Confining the equilibrium size of ¹A₁ in two electrons on four charges 2/3 (tall pyramid)

Two electrons move in the continuum around fixed point charges: X(2), X(3) and X(4) form an equilateral triangle of side R, and X(1) is 3R/2 from each of them. In atomic units Ĥ = h₁ + h₂ + 1/r₁₂ + C/R, with h = −∇²/2 − (2/3)/r_X(1) − (2/3)/r_X(2) − (2/3)/r_X(3) − (2/3)/r_X(4). Here C/R is the centres' exact repulsion, so C is 3·(4/9)/1 + 3·(4/9)/1.5 ≈ 2.222. The point group is C3v, with X(1) at (0, 0, 1.04)R, X(2) at (0.58, 0, −0.35)R, X(3) at (−0.29, 0.50, −0.35)R and X(4) at (−0.29, −0.50, −0.35)R. E(R) is the lowest level in ¹A₁ (totally symmetric). Where is its minimum, with the shape held fixed?

Bounds are rounded outwards (lower ones down, upper ones up), C is rounded down in the bound for small R, and each chord's constant term comes from its rounded slope. Gaps and percentages come from the printed numbers, and the gaps are rounded up.

At each size, h is replaced by certified lower bounds on its levels, and 1/r₁₂ by the smaller (Q r₁₂ Q)⁻¹ on a set Q of orbital pairs. That is Bazley's lower bound on E, and it also gives a ρ below the next level. A normalized ψ of K correlated Gaussians gives the upper bound λ, with residual r = (Ĥ − λ)ψ. For a shift c that makes Ĥ + c positive, (Ĥ − E)(Ĥ − ρ)/(Ĥ + c) ≥ 0. This weighted form of Temple's inequality puts E within the gap μ(ρ + c)/(ρ − λ) of λ, for a certified μ ≥ ⟨r|(Ĥ + c)⁻¹|r⟩, rounded up far enough to cover the rounding of λ. An uncertified scan with a small basis locates the well and guides the choice of sizes. At R = 1.66, where ρ = −0.418 and c = 2.392:

K | λ | weighted gap
8 | −0.8263 | 0.00673·1.974/0.4083 ≤ 0.0326
16 | −0.82860 | 0.00112·1.974/0.41060 ≤ 0.00539
32 | −0.828952 | 0.000182·1.974/0.410952 ≤ 0.000875
64 | −0.8290119 | 1.62×10⁻⁵·1.974/0.4110119 ≤ 0.0000779
128 | −0.82901689 | 1.99×10⁻⁶·1.974/0.41101689 ≤ 0.00000956

The well's lowest upper bound is U = −0.82901689, at R = 1.66. Other sizes, each with its own c, can do with fewer Gaussians where they lie well above that:

R | Bazley | ρ | K | λ | weighted gap | best lower bound L | seconds
0.95 | −0.6675 | 0.083 | 16 | −0.63717 | 0.00111·3.444/0.72017 ≤ 0.00531 | −0.64248 | 6.6
1.47 | −0.8416 | −0.349 | 64 | −0.8223963 | 1.72×10⁻⁵·2.44/0.4733963 ≤ 0.0000887 | −0.8224850 | 17
1.615 | −0.8467 | −0.404 | 128 | −0.82874053 | 1.85×10⁻⁶·2.281/0.42474053 ≤ 0.00000994 | −0.82875047 | 52
1.645 | −0.8465 | −0.414 | 128 | −0.8289986 | 2.13×10⁻⁶·2.006/0.4149986 ≤ 0.0000103 | −0.8290089 | 53
1.66 | −0.8463 | −0.418 | 128 | −0.82901689 | 1.99×10⁻⁶·1.974/0.41101689 ≤ 0.00000956 | −0.82902645 | 54
1.668 | −0.8461 | −0.420 | 128 | −0.8289978 | 2.16×10⁻⁶·1.978/0.4089978 ≤ 0.0000105 | −0.8290083 | 46
1.7 | −0.8453 | −0.430 | 128 | −0.8287336 | 2.35×10⁻⁶·1.953/0.3987336 ≤ 0.0000116 | −0.8287452 | 52
1.87 | −0.8394 | −0.477 | 64 | −0.8232013 | 1.81×10⁻⁵·1.785/0.3462013 ≤ 0.0000934 | −0.8232947 | 15
2.8 | −0.7567 | −0.563 | 16 | −0.74634 | 0.00109·1.354/0.18334 ≤ 0.00805 | −0.75439 | 5.9
6 | −0.5524 | −0.524 | 8 | −0.5487 | 0.00337·1.216/0.0247 ≤ 0.1660 | −0.5524 | 5.8
13 | −0.4739 | −0.467 | 8 | −0.4713 | 0.000393·1.433/0.0043 ≤ 0.1310 | −0.4739 | 14

Scaling lengths by R turns R²Ĥ into a kinetic energy plus R times a fixed potential, so R²E is concave and lies above its chords. Between sizes a and b, R²(E − U) is therefore at least its own chord less |U|(R − a)(b − R). Give each size with L > U the reach w = R√((L − U)/|U|), rounded down. By Cauchy–Schwarz, E stays above U between two sizes whose reaches add up to more than the step between them:

R | L − U | w | w + next w, against the step
0.95 | 0.18653689 | 0.45 | 0.58 > 0.52
1.47 | 0.00653189 | 0.13 | 0.1589 > 0.145
1.615 | 0.00026642 | 0.0289 | 0.034 > 0.03
1.645 | 0.00000799 | 0.0051 | —
1.66 | −0.00000956 | no reach | —
1.668 | 0.00000859 | 0.00536 | 0.03606 > 0.032
1.7 | 0.00027169 | 0.0307 | 0.1857 > 0.17
1.87 | 0.00572219 | 0.155 | 0.995 > 0.93
2.8 | 0.07462689 | 0.84 | 4.3 > 3.2
6 | 0.27661689 | 3.46 | 11.96 > 7
13 | 0.35511689 | 8.5 | —

For small R, uniting the centres and dropping the electrons' repulsion (1s², charge 8/3) gives E ≥ −64/9 + 2.2222/R, which is at least 0.29 up to R = 0.3. Its reach there is 0.348, and 0.798 > 0.65 joins it to R = 0.95. For large R, the lowest level of h is above −0.3611 at R = 13 and never falls on stretching (Lieb and Simon), so from there on E ≥ −0.7222 > U. Over all R, then, E is lowest between R = 1.645 and 1.668 (±0.69%). The chords there, rounded down to R²E ≥ 2.26907817 − 2.74309847R and 2.28499656 − 2.75268786R, keep E above −0.8290360 and −0.8290265, so that minimum is in [−0.8290360, −0.82901689]. The minimum is between 0.38457244 and 0.3845916 below separated centres with one 1s electron on a charge 2/3 and one 1s electron on another charge 2/3 (−2/9 − 2/9 = −4/9), a depth known to ±0.0025%. Other ways of breaking up, or of changing shape, may lie lower. Bazley's bounds alone first exceed U at R = 0.95 and 2.8, going outwards.